Two spin-½ fermions on a ring with a barrier

Two spin-½ fermions (ħ = m = 1) move in the continuum on a ring of circumference 16, with −8 ≤ x ≤ 8, in the potential v(x) = 0.2χ[−0.5, 0.5], where χ is 1 on its interval and 0 elsewhere. They have the Rydberg-dressed repulsion w(r) = 0.5/[1 + r⁶] along the chord r = (16/π)|sin(πΔx/16)|. E is the lowest singlet without flux. What does a flux Φ of half a quantum do?

Bounds, including those on one-particle levels, are rounded outwards (lower ones down, upper ones up). Gaps come from the printed numbers.

The lowest one-particle levels are:
Φ | orbital | free wavenumber | energy to first order in v | certified at least
0 | 1 | 0 | 0 + 0.0125 | 0.0082
0 | 2, 3 | ±(1/8)π | 0.0771 + 0.0125 ± 0.0122 | 0.0774, 0.1002
0 | 4, 5 | ±(1/4)π | 0.3084 + 0.0125 ± 0.0113 | 0.3096, 0.3327
½ | 1, 2 | ±(1/16)π | 0.0193 + 0.0125 ± 0.0124 | 0.0193, 0.0386
Dropping w gives E ≥ 2 × 0.0082 = 0.0164.

A preliminary trial state gives E ≤ 0.05. Bazley's inequality w ≥ P[P(w + c)⁻¹P]⁻¹P − c holds for any projection P and shift c > 0. If P keeps the orbital products with energy under the cutoff 0.05 + c, all others stay at or above 0.05, and a finite matrix gives the bound. For the orbitals (1,1) alone, ⟨w⟩ ≈ 0.073 would become 1/37.80 − 0.02 ≈ 0.006 at c = 0.02. The cutoff 0.07 keeps one singlet and gives 0.023. The best trial state's main configurations in the first eight orbitals have these uncertified weights.
orbitals | energy | in that matrix's lowest state | in the best trial state
(1,1) | 2 × 0.0082 = 0.0164 | 1.0000 | 0.8794
(2,2) | 2 × 0.0774 = 0.1548 | left out | 0.0677
(3,3) | 2 × 0.1002 = 0.2004 | left out | 0.0288
(1,3) | 0.0082 + 0.1002 = 0.1084 | left out | 0.0200
(4,4) | 2 × 0.3096 = 0.6192 | left out | 0.0017
(5,5) | 2 × 0.3327 = 0.6654 | left out | 0.0014
(2,4) | 0.0774 + 0.3096 = 0.3870 | left out | 0.0003
all others | – | under 0.0005 | 0.0007

Rayleigh–Ritz gives upper bounds, and gaps are relative to w's effect, 0.0328.
c | cutoff | states | lower | upper | gap | time
0.02 | 0.07 | 1 | 0.023 | 0.090 | 204% | 20 ms
0.1 | 0.15 | 3 | 0.036 | 0.085 | 149% | 20 ms
0.3 | 0.35 | 8 | 0.0447 | 0.0524 | 23% | 20 ms
1 | 1.05 | 25 | 0.0486 | 0.0500 | 4.3% | 20 ms
3 | 3.05 | 65 | 0.049168 | 0.049263 | 0.29% | 30 ms
10 | 10.05 | 216 | 0.0492037 | 0.0492129 | 0.028% | 60 ms
So 0.0492037 ≤ E ≤ 0.0492129. The trial state has ⟨w⟩ ≈ 0.0132 and largest natural occupations 1.792, 0.136, 0.064, 0.003.

The same method encloses the other states.
state | bound without w | main orbitals and weight | lower | upper | minus E
lowest triplet at Φ = 0 | 0.0856 | (1,2), over 99% | 0.0878115 | 0.0878134 | [0.0385986, 0.0386097]
lowest singlet at Φ = ½ | 0.0386 | (1,1), 66% | 0.0774758 | 0.0774845 | [0.0282629, 0.0282808]
lowest triplet at Φ = ½ | 0.0579 | (1,2), over 99% | 0.0602980 | 0.0603004 | [0.0110851, 0.0110967]
The flux raises the ground state by between 0.0110851 and 0.0110967. The ground state is a singlet at Φ = 0 and a triplet at Φ = ½.

Other repulsions give:
w | ground state at Φ = 0 | at Φ = ½ | shift
0.05/[1 + r⁶] | singlet [0.02313, 0.02314] | singlet [0.04751, 0.04752] | [0.02437, 0.02439]
0.125/[1 + r⁶] | singlet [0.03082, 0.03083] | singlet [0.05736, 0.05737] | [0.02653, 0.02655]
0.25/[1 + r⁶] | singlet [0.03959, 0.03960] | triplet [0.05923, 0.05924] | [0.01963, 0.01965]
0.75/[1 + r⁶] | singlet [0.05421, 0.05423] | triplet [0.06122, 0.06123] | [0.00699, 0.00702]